A two-dimensional donor in a disc with a magnetic field: local-energy bounds

In effective atomic units, H = ½(−i∇ + A)² − 2/r acts in the 2D continuum region r < 1, with ψ = 0 at r = 1. The vector potential A_φ = r describes a uniform field B = 2. States go as e^(imφ). Bound E, the second level with m = −1, from both sides. Levels are counted within that sector.

Bounds, including intermediate ones, are rounded outwards (lower ones down, upper ones up). Gaps and shortfalls come from the printed numbers.

Here ½(m/r + A_φ)² = 0.5/r² − 1 + ½r². The terms −1 + ½r² are at least −1. Removing the wall at r = 1 lowers every level, to the Coulomb level n = 1 + 3/2 = 5/2, so E ≥ −2²/(2·2.5²) − 1 = −1.320. A share 0.19 of the kinetic energy holds −2/r above its level n = 3/2, −(8/9)/0.19. The other 0.81 sees the empty cavity, whose second level exceeds 24.6, so E ≥ 0.81·24.6 − (8/9)/0.19 − 1 ≥ 14.24. The tangent 2/r ≤ (7/32)/r² + 32/7 turns the empty cavity's Bessel order 1 into 3/4. That function's second positive zero exceeds 6.652, so E ≥ 6.652²/2 − 32/7 − 1 ≥ 16.55.

Put r = x and write the radial function as r f(x). On 0 < x < 1,
  Hf = [−x f″ − 3f′ − (4 + 2x − x³)f]/(2x).
The boundary condition is f(1) = 0. Any such f with one simple node and a bounded local energy e = Hf/f is the second eigenfunction of H − e, with eigenvalue 0, so E lies between the extremes of e. The node is put at x = 15/29. For e to stay finite, f needs f′(0) = −(4/3)f(0) (the cusp), f″(1) = −3f′(1) and f″(15/29) = −(29/5)f′(15/29).

The simplest choice is f = 694125 − 925500x − 4229400x² + 9745474x³ − 6854005x⁴ + 1569306x⁵ = (1 − x)(15 − 29x)(46275 + 74040x − 154241x² + 54114x³). Then e = (2409930 − 1425106x + 138301x² − 34188x³ − 154241x⁴ + 54114x⁵)/(92550 + 148080x − 308482x² + 108228x³), which is least near x = 0.51 and greatest at x = 0, so 16.69 ≤ E ≤ 26.04.

Degree 8 allows:
  f = (1 − x)(15 − 29x)(225 + 360x − 354x² − 481x³ + 67x⁴ + 513x⁵ − 232x⁶) = 3375 − 4500x − 14625x² + 18801x³ + 11903x⁴ − 9202x⁵ − 24109x⁶ + 25085x⁷ − 6728x⁸,
  f′ = −4500 − 29250x + 56403x² + 47612x³ − 46010x⁴ − 144654x⁵ + 175595x⁶ − 53824x⁷,
  f″ = −29250 + 112806x + 142836x² − 184040x³ − 723270x⁴ + 1053570x⁵ − 376768x⁶,
  2x·Hf = 128250x − 214515x² − 328251x³ + 232356x⁴ + 1155609x⁵ − 1446714x⁶ + 498021x⁷ − 32460x⁸ − 10653x⁹ + 25085x¹⁰ − 6728x¹¹,
  e = (8550 + 10779x − 6795x² − 25281x³ + 16020x⁴ − 579x⁵ + 531x⁶ + 513x⁷ − 232x⁸)/(450 + 720x − 708x² − 962x³ + 134x⁴ + 1026x⁵ − 464x⁶).
Expand both polynomials in x^j(1 − x)^(8 − j):
j | numerator | denominator | ratio
0 | 8550 | 450 | 19.00
1 | 79179 | 4320 | 18.33
2 | 308058 | 16932 | 18.19
3 | 639108 | 35110 | 18.20
4 | 763455 | 41404 | 18.44
5 | 530856 | 28182 | 18.84
6 | 205938 | 10898 | 18.90
7 | 40596 | 2268 | 17.90
8 | 3506 | 196 | 17.89
The denominators are positive, so f has no other zero and e is a weighted mean of the ratios. Rows 8 and 0, rounded outwards, prove 17.88 ≤ E ≤ 19.00.

Degree 9 does better:
  f = (1 − x)(15 − 29x)(6000 + 9600x − 8480x² − 15473x³ + 1511x⁴ + 21717x⁵ − 15303x⁶ + 3074x⁷) = 90000 − 120000x − 375600x² + 419425x³ + 457557x⁴ − 189446x⁵ − 1141274x⁶ + 1349235x⁷ − 579043x⁸ + 89146x⁹,
  f′ = −120000 − 751200x + 1258275x² + 1830228x³ − 947230x⁴ − 6847644x⁵ + 9444645x⁶ − 4632344x⁷ + 802314x⁸,
  f″ = −751200 + 2516550x + 5490684x² − 3788920x³ − 34238220x⁴ + 56667870x⁵ − 32426408x⁶ + 6418512x⁷,
  2x·Hf = 3304800x − 4548975x² − 11817868x³ + 3841532x⁴ + 54248222x⁵ − 79638392x⁶ + 43666605x⁷ − 9397198x⁸ − 339772x⁹ + 1170943x¹⁰ − 579043x¹¹ + 89146x¹²,
  e = (220320 + 343007x − 207656x² − 1016169x³ + 1037254x⁴ − 302021x⁵ + 19821x⁶ + 15569x⁷ − 15303x⁸ + 3074x⁹)/(12000 + 19200x − 16960x² − 30946x³ + 3022x⁴ + 43434x⁵ − 30606x⁶ + 6148x⁷).
Expand both polynomials in x^j(1 − x)^(9 − j):
j | numerator | denominator | ratio
0 | 220320 | 12000 | 18.360
1 | 2325887 | 127200 | 18.285
2 | 10467920 | 568640 | 18.409
3 | 25641315 | 1395934 | 18.369
4 | 37548176 | 2048386 | 18.331
5 | 34144564 | 1856754 | 18.389
6 | 19308209 | 1044030 | 18.494
7 | 6567851 | 354404 | 18.532
8 | 1229814 | 66528 | 18.486
9 | 97896 | 5292 | 18.499
Rows 1 and 7, rounded outwards, prove 18.285 ≤ E ≤ 18.533. Subdivision sharpens that to 18.338 ≤ E ≤ 18.500, with e least near x = 0.07.

The next level in the sector is Δ ≈ 26.5 higher. Polynomials that share a numerical solution's node, near x = 0.5166, are fitted to flatten e about its energy. Checked exactly, they give:
degree | lower | upper | gap/Δ | seconds
7 | 18.15 | 18.64 | 0.018 | 0.01
9 | 18.407 | 18.427 | 7.5e-4 | 0.02
11 | 18.41715 | 18.41753 | 1.4e-5 | 0.03
13 | 18.4173441 | 18.4173491 | 1.9e-7 | 0.03

At E ≈ 18.42 the eigenfunction's series begins 1 − 1.33x − 4.19x² + 4.57x³ + 6.06x⁴ − 5.80x⁵, and f/90000 begins 1 − 1.33x − 4.17x² + 4.66x³ + 5.08x⁴ − 2.10x⁵. The printed f of degree 9 has ⟨r⟩ ≈ 0.5199, against 0.5202 for the eigenfunction (both uncertified). Its bounds are 0.0061 Δ apart, while its mean energy is only 1.3e-6 Δ below E (from unrounded values). With the node held at 15/29, the fit of degree 13 gives only 18.34 ≤ E ≤ 18.49, a gap of 0.0057 Δ. The comparison bounds fall short of the best upper bound by 0.74 Δ (free atom), 0.16 Δ (shared kinetic energy) and 0.070 Δ (inverse-square tangent).

Local-energy bounds on the same level as the outer wall moves:
outer wall's r | lower | upper
0.7 | 41.693 | 41.694
0.9 | 23.573 | 23.574
1 | 18.417 | 18.418
1.3 | 9.700 | 9.701